Certifying the spin gap of o-terphenyl in the Hubbard model

The molecule is C₁₈H₁₄, with the SMILES c1ccc(-c2ccccc2-c2ccccc2)cc1. Its 18 carbons, numbered in that order, have one π orbital each, and the 20 bonds are 1–2–…–16, 17–18, 1–18, 4–17, 5–10 and 11–16. The Hamiltonian is H = −t Σ hᵢⱼ + U Σ nᵢ↑nᵢ↓, where hᵢⱼ = Σσ (c†ᵢσ cⱼσ + h.c.) hops along a bond. Here t = 1 and U = 1, so energies are in units of t.

For 18 π electrons in this finite lattice model, E(M) is the lowest energy with Sᶻ = M, that is, with total spin at least M. Is the ground state a singlet, and by what margin?

Bounds are rounded outwards (lower ones down, upper ones up). Gaps and percentages come from the rounded numbers.

The Hückel levels are ±2.394, ±2.081, ±1.855, ±1.335, ±1.289, ±1 (twice), ±0.824 and ±0.610, so 18 free electrons close a shell below a gap of 1.220. Atoms 1, 3, 5, 7, 9, 11, 13, 15 and 17 form one sublattice, against nine in the other, so Lieb's theorem gives S = 0, but not the size of the gap.

Free electrons have −24.78 at M = 0 and −23.56 at M = 1. With the interaction, matrix-product states of bond dimension 200 give E(0) ≤ −20.567 and E(1) ≤ −19.444.

The trial states suggest Δ = E(1) − E(0) ≈ 1.123, but a positive lower bound on Δ needs a lower bound on E(1) above −20.567. We minimize ⟨H⟩ over moments for which ⟨A†B⟩ is a positive semidefinite matrix, and verify the dual solution in interval arithmetic. The sector enters as ⟨A†Z⟩ = 0 for Z = Σnᵢ − 18 and, for M = 1, the total Sᶻ − 1. Moments are averaged over particle–hole conjugation and the eight permutations of the atoms that preserve H. Rung 0 draws A and B from 1, cᵢσ, nᵢ, nᵢ↑nᵢ↓, cᵢ↑cᵢ↓ and the spins Sᵢ, and each later rung adds a family, all together with adjoints, spin-rotated images and i ↔ j.

rung | added | moments | seconds | E(0) ≥ | E(1) ≥ | Δ ≥ | Δ ≤
0 | – | 244 and 421 | 0.3 | −24.778 | −23.557 | −2.990 | 5.334
1 | nᵢ↓cᵢ↑ on the 18 atoms | 317 and 568 | 0.4 | −20.758 | −19.903 | 0.664 | 1.314
2 | Sᶻᵢcⱼ↑ + S⁻ᵢcⱼ↓ on the 20 bonds | 595 and 1147 | 2.2 | −20.658 | −19.667 | 0.900 | 1.214
3 | Sᶻᵢcₖ↑ + S⁻ᵢcₖ↓ on the 26 pairs i, k two bonds apart | 1236 and 2465 | 14 | −20.626 | −19.628 | 0.939 | 1.182
4 | c†ⱼ↓cᵢ↑cᵢ↓ on the 20 bonds | 1882 and 3806 | 40 | −20.621 | −19.608 | 0.959 | 1.177

Rung 1 is the first to prove Δ > 0, and the last bracket is 19% as wide as the expected gap. So the ground state is a singlet, and these bounds put every other spin at least 0.959 higher. The differences of each rung's two lower bounds, 0.855, 0.991, 0.998 and 1.013 from rung 1 on, are only estimates. At rung 2, a rotation-invariant mixture with only ⟨S²⟩ ≥ 2 has 595 moments and gives E(1) ≥ −20.658, a loss of 0.991.

Some uncertified moments at rung 4, beside the symmetry-averaged trial states', are:

moment | M = 0, optimum | M = 0, trial | M = 1, optimum | M = 1, trial
⟨Sᶻ₁⟩ | 0.000 | 0.000 | 0.091 | 0.101
⟨Sᶻ₂⟩ | 0.000 | 0.000 | 0.008 | −0.005
⟨Sᶻ₃⟩ | 0.000 | 0.000 | 0.065 | 0.069
⟨Sᶻ₄⟩ | 0.000 | 0.000 | 0.050 | 0.051
⟨Sᶻ₅⟩ | 0.000 | 0.000 | 0.105 | 0.131
⟨Sᶻ₆⟩ | 0.000 | 0.000 | 0.030 | 0.003
⟨Sᶻ₇⟩ | 0.000 | 0.000 | 0.077 | 0.086
⟨h₁₂⟩ | 1.299 | 1.302 | 1.198 | 1.196
⟨h₂₃⟩ | 1.335 | 1.337 | 1.382 | 1.419
⟨h₃₄⟩ | 1.213 | 1.219 | 1.016 | 0.991
⟨h₄₅⟩ | 0.760 | 0.750 | 1.028 | 1.077
⟨h₅₆⟩ | 1.231 | 1.235 | 1.087 | 1.072
⟨h₅,₁₀⟩ | 1.129 | 1.138 | 0.764 | 0.663
⟨h₆₇⟩ | 1.326 | 1.329 | 1.364 | 1.445
⟨h₇₈⟩ | 1.283 | 1.288 | 1.056 | 0.963

For other values of U the first rungs give these lower bounds on Δ.

U | E(0) ≤ | E(1) ≤ | difference | rung 1 | rung 2 | rung 3
2 | −16.950 | −15.979 | 0.971 | −0.106 | 0.454 | 0.539
4 | −11.575 | −10.992 | 0.583 | −1.257 | −0.390 | −0.116
8 | −6.480 | −6.241 | 0.239 | −1.652 | −0.784 | −0.355
16 | −3.356 | −3.244 | 0.112 | −1.093 | −0.531 | −0.187